Ground-state bootstrap of a circuit of four Josephson junctions on three islands

Superconducting islands 1, 2 and 3 and the ground, 0, are joined by the junctions 1–0, 1–2 (area 2, flux phase π/2), 2–0 and 3–0. A junction of the default area, 1, has capacitance C and Josephson energy 0.5, in units of e²/2C. A further capacitance 0.5C joins each of 1–2 and 2–3. H = 4nᵀc⁻¹n + V, where c is the capacitance matrix in units of C, nⱼ = −i ∂/∂φⱼ counts Cooper pairs, with no cut-off, and
  V = −0.5 cos φ₁ − 0.5 cos φ₂ − 0.5 cos φ₃ + sin(φ₁ − φ₂).
Bound the ground energy E₀ on both sides.

Bounds, including derived ones, are rounded outwards (lower ones down, upper ones up). Gaps and growth factors come from the printed numbers.

Here c = [3.5, −2.5, 0; −2.5, 4, −0.5; 0, −0.5, 1.5], so the charging energy is (92n₁² + 120n₁n₂ + 40n₁n₃ + 84n₂² + 56n₂n₃ + 124n₃²)/43. For an angle θ, write i[H, θ] = 2κm with [θ, m] = i, and V′ = i[m, V]. The stationarity of m sin tθ is the recursion 2κt⟨m cos tθ m⟩ = ⟨V′ sin tθ⟩ − ½κt³⟨cos tθ⟩. For instance, at t = 1:
  θ = φ₁: κ = 92/43, m = (23n₁ + 15n₂ + 5n₃)/23, V′ = (23 sin φ₁ + 15 sin φ₂ + 5 sin φ₃ + 16 cos(φ₁ − φ₂))/46
    ⟨m cos θ m⟩ = (989 − 4232⟨cos φ₁⟩ + 688⟨sin φ₂⟩ − 989⟨cos 2φ₁⟩ − 645⟨cos(φ₁ + φ₂)⟩ − 215⟨cos(φ₁ + φ₃)⟩ + 215⟨cos(φ₁ − φ₃)⟩ + 645⟨cos(φ₁ − φ₂)⟩ + 688⟨sin(2φ₁ − φ₂)⟩)/16928
  θ = φ₁ − φ₂: κ = 56/43, m = (4n₁ − 3n₂ − n₃)/7, V′ = (4 sin φ₁ − 3 sin φ₂ − sin φ₃ + 14 cos(φ₁ − φ₂))/14
    ⟨m cos θ m⟩ = (129⟨cos φ₁⟩ + 172⟨cos φ₂⟩ − 784⟨cos(φ₁ − φ₂)⟩ − 172⟨cos(2φ₁ − φ₂)⟩ + 43⟨cos(φ₁ − φ₂ + φ₃)⟩ − 43⟨cos(φ₁ − φ₂ − φ₃)⟩ − 129⟨cos(φ₁ − 2φ₂)⟩ + 602⟨sin(2φ₁ − 2φ₂)⟩)/3136

For a real periodic F, H is the local energy ε = (H exp F)/exp F plus a positive form in the operators ∂ⱼ − ∂ⱼF. Take
  F = 0.18 cos φ₁ + 0.18 cos φ₂ + 0.15 cos φ₃ − 0.43 sin(φ₁ − φ₂)
  ∂₁F = −0.18 sin φ₁ − 0.43 cos(φ₁ − φ₂)
  ∂₂F = −0.18 sin φ₂ + 0.43 cos(φ₁ − φ₂)
  ∂₃F = −0.15 sin φ₃
  ε = (−47117 − 24700 cos φ₁ + 9288 sin φ₁ − 31900 cos φ₂ − 12384 sin φ₂ − 14500 cos φ₃ + 7452 cos 2φ₁ + 9720 cos(φ₁ + φ₂) + 2700 cos(φ₁ + φ₃) − 2700 cos(φ₁ − φ₃) − 9720 cos(φ₁ − φ₂) + 94600 sin(φ₁ − φ₂) + 6804 cos 2φ₂ + 3780 cos(φ₂ + φ₃) − 3780 cos(φ₂ − φ₃) + 6975 cos 2φ₃ − 12384 sin(2φ₁ − φ₂) + 2580 sin(φ₁ − φ₂ + φ₃) − 2580 sin(φ₁ − φ₂ − φ₃) − 9288 sin(φ₁ − 2φ₂) − 25886 cos(2φ₁ − 2φ₂))/215000
A sum of squares proves ε ≥ −0.81, so E₀ ≥ −0.81.

At level L, an operator O combines products of up to L of V's exponentials, and of up to L − 1 with one nⱼ. Every state has ⟨O†O⟩ ≥ 0, and the ground state is stationary and has ⟨O†[H, O]⟩ ≥ 0 too. The least and greatest ⟨H⟩ that they allow bound E₀, by exactly checked semidefinite duals. The gap is from the lower bound to the best trial energy, relative to the energy gained from V, −E₀ ≈ 0.486.

L | operators | lower, from ⟨O†O⟩ alone | lower | upper | gap | seconds
1 | 12 | −0.695 | −0.567 | none | 0.17 | 0.08
2 | 62 | −0.497 | −0.48607 | 0.761 | 8.2×10⁻⁴ | 31

Trial states give E₀ ≤ −0.192 (a product state) and E₀ ≤ −0.48567 (all |nⱼ| ≤ 9). The bootstrap's upper bound can't pass about 0.17, the ground energy with n shifted by (0.5, 0, 0.5), whose commutators are the same. With constraints left out at level 2:

restriction | lower | distance from the best trial energy grows by
no exponential multiplies an nⱼ | −0.502 | ×41
no new operator uses φ₁ | −0.4920 | ×16
no new operator uses φ₂ | −0.4924 | ×17

The constraints bound other means too. The last two columns are uncertified.

mean of | certified at level 2, with ⟨H⟩ ≤ the trial energy | an optimum of ⟨O†O⟩ ≥ 0 at level 1 | product state
cos φ₁ | [0.233, 0.244] | 0.33 | 0.27
sin(φ₁ − φ₂) | [−0.560, −0.542] | −0.60 | −0.070
cos φ₂ | [0.247, 0.260] | 0.35 | 0.29
cos φ₃ | [0.1679, 0.1736] | 0.30 | 0.17

With a flux phase of 0 on junction 1–2 instead, level 2 and a trial state put E₀ in [−0.55972, −0.55908], lower by at least 0.0730. With a flux phase of π on junction 1–2 instead, level 2 and a trial state put E₀ in [−0.40273, −0.40254], higher by at least 0.0829. Second-order perturbation theory gives −0.5497, which is provably too low.